Building the Kantorovich potential of four electrons on 9 sites of a square lattice

A finite lattice model has four electrons, at most one per site. The sites are A (1,0), B (3,0), C (0,1), D (1,1), E (2,1), F (3,1), G (1,2), H (2,2), J (3,2):

    A   B
  C D E F
    G H J

The softened Coulomb pair energy 120/√(r² + 1) is rounded to w = 85, 69, 54, 49, 40, 38, 36 at squared distances r² = 1, 2, 4, 5, 8, 9, 10. The mean occupations are ρ = A 0.3, B 0.2, C 0.1, D 0.7, E 0.9, F 0.4, G 0.5, H 0.6, J 0.3. A plan is a mixture of configurations (lists of occupied sites) with these means, and V is the least mean repulsion of any plan. No quantum state with these occupations has less.

The pair energies are
   B  C  D  E  F  G  H  J
A 54 69 85 69 49 54 49 40
B    36 49 69 85 40 49 54
C       85 54 38 69 49 36
D          85 54 85 69 49
E             85 69 85 69
F                49 69 85
G                   85 54
H                      85

Given any potential u on the sites, call a configuration's repulsion minus its sum of u its net energy. If c is the lowest of the 126 net energies, averaging gives V ≥ c + Σ u_i ρ_i. Start from u = 0. The lowest configurations are ABCJ, BCGJ, so V ≥ c = 54 + 69 + 40 + 36 + 54 + 36 = 289.

If every lowest configuration has at most k electrons in a set S, but ρ(S) > k, raising u on S by δ gains δ(ρ(S) − k), until a fuller configuration ties. Each step scans many sets for an S with a large gain. It lists the configurations that are lowest, then one that ties with them soonest and its present net energy.
1. S = DEGH has ρ = 2.7 but gets at most 1 from ABCJ, BCGJ. BCGH has 2 there, at 328, so δ = 39. Now u = (0, 0, 0, 39, 39, 0, 39, 39, 0), c = 250, V ≥ 355.3.
2. S = ACDEFGHJ has ρ = 3.8 but gets 3 from BCGH, BCGJ. CEGJ has 4 there, at 351 − 39 − 39 = 273, so δ = 23. Now u = (23, 0, 23, 62, 62, 23, 62, 62, 23), c = 181, V ≥ 373.7.
3. S = DEF has ρ = 2 but gets at most 1 from BCGH, BCGJ, CEGJ. CDFH has 2 there, at 364 − 23 − 62 − 23 − 62 = 194, so δ = 13. Now u = (23, 0, 23, 75, 75, 36, 62, 62, 23), c = 168, V ≥ 386.7.
4. S = EH has ρ = 1.5 but gets 1 from CDFH, CEFG, CEGJ. BCEH has 2 there, at 342 − 23 − 75 − 62 = 182, so δ = 14. Now u = (23, 0, 23, 75, 89, 36, 62, 76, 23), c = 154, V ≥ 393.7.
5. S = ABDEF has ρ = 2.5 but gets at most 2 from BCEH, CDFH, CEFG, CEGJ. ADFH has 3 there, at 375 − 23 − 75 − 36 − 76 = 165, so δ = 11. Now u = (34, 11, 23, 86, 100, 47, 62, 76, 23), c = 132, V ≥ 399.2.
6. S = GHJ has ρ = 1.4 but gets 1 from ADFH, AEFG, BCEH, CDFH, CEFG, DEFG. AEGJ has 2 there, at 355 − 34 − 100 − 62 − 23 = 136, so δ = 4. Now u = (34, 11, 23, 86, 100, 47, 66, 80, 27), c = 128, V ≥ 400.8.
7. S = DEHJ has ρ = 2.5 but gets at most 2 from ADFH, AEFG, AEGJ, AFGH, BCEH, CDFH, CEFG, DEFG. BDEH has 3 there, at 406 − 11 − 86 − 100 − 80 = 129, so δ = 1. Now u = (34, 11, 23, 87, 101, 47, 66, 81, 28), c = 126, V ≥ 401.3.
8. S = EFHJ has ρ = 2.2 but gets 2 from ADFH, AEGJ, BCEH, BDEH, CDFH, DEFG. CEFH has 3 there, at 380 − 23 − 101 − 47 − 81 = 128, so δ = 2. Now u = (34, 11, 23, 87, 103, 49, 66, 83, 30), c = 122, V ≥ 401.7.
9. S = DGHJ has ρ = 2.1 but gets at most 2 from ADFH, AEGJ, BCEH, BDEH, CDFH, CEFH, DEFG. DEGJ has 3 there, at 411 − 87 − 103 − 66 − 30 = 125, so δ = 3. Now u = (34, 11, 23, 90, 103, 49, 69, 86, 33), c = 116, V ≥ 402.
10. S = EFHJ has ρ = 2.2 but gets 2 from ADFH, AEGJ, BDEH, CDFH, DEFG, DEGJ. CEFH has 3 there, at 380 − 23 − 103 − 49 − 86 = 119, so δ = 3. Now u = (34, 11, 23, 90, 106, 52, 69, 89, 36), c = 110, V ≥ 402.6.
11. S = ACDEGH has ρ = 3.1 but gets 3 from ADFH, AEGJ, BDEH, CDFH, CEFH, DEFG, DEFH, DEGJ. AEGH has 4 there, at 411 − 34 − 106 − 69 − 89 = 113, so δ = 3. Now u = (37, 11, 26, 93, 109, 52, 72, 92, 36), c = 101, V ≥ 402.9.

The lowest configurations can now be mixed into ρ, and such a plan attains the bound:
probability | configuration | repulsion | sum of u
0.2 | AEGJ | 69 + 54 + 40 + 69 + 69 + 54 = 355 | 254
0.2 | BDEH | 49 + 69 + 49 + 85 + 69 + 85 = 406 | 305
0.2 | DEFH | 85 + 54 + 69 + 85 + 85 + 69 = 447 | 346
0.1 | AEGH | 69 + 54 + 49 + 69 + 85 + 85 = 411 | 310
0.1 | CDFH | 85 + 38 + 49 + 54 + 69 + 69 = 364 | 263
0.1 | DEFG | 85 + 54 + 85 + 85 + 69 + 49 = 427 | 326
0.1 | DEGJ | 85 + 85 + 49 + 69 + 69 + 54 = 411 | 310
Hence V = 0.2·355 + 0.2·406 + 0.2·447 + 0.1·411 + 0.1·364 + 0.1·427 + 0.1·411 = 402.9, which is 74.34 below the mean field, Σ_{i<j} w_ij ρ_i ρ_j = 477.24. Relative to that 74.34, the gap was 153% initially, 22% after step 3, 2.8% after step 6, 1.2% after step 9 and 0.40% after step 10.

An error in the potential leaves the bound valid, at this price:
change | a lowest configuration | change in c | change in Σ u_i ρ_i | loss
u_E + 5 | AEGH | −5 | 4.5 | 0.5
u_E − 5 | ADFH | 0 | −4.5 | 4.5
u_H + 5 | ADFH | −5 | 3 | 2
u_H − 5 | AEGJ | 0 | −3 | 3
u_F + 5 | ADFH | −5 | 2 | 3
u_F − 5 | AEGH | 0 | −2 | 2
u_J + 5 | AEGJ | −5 | 1.5 | 3.5
u_J − 5 | ADFH | 0 | −1.5 | 1.5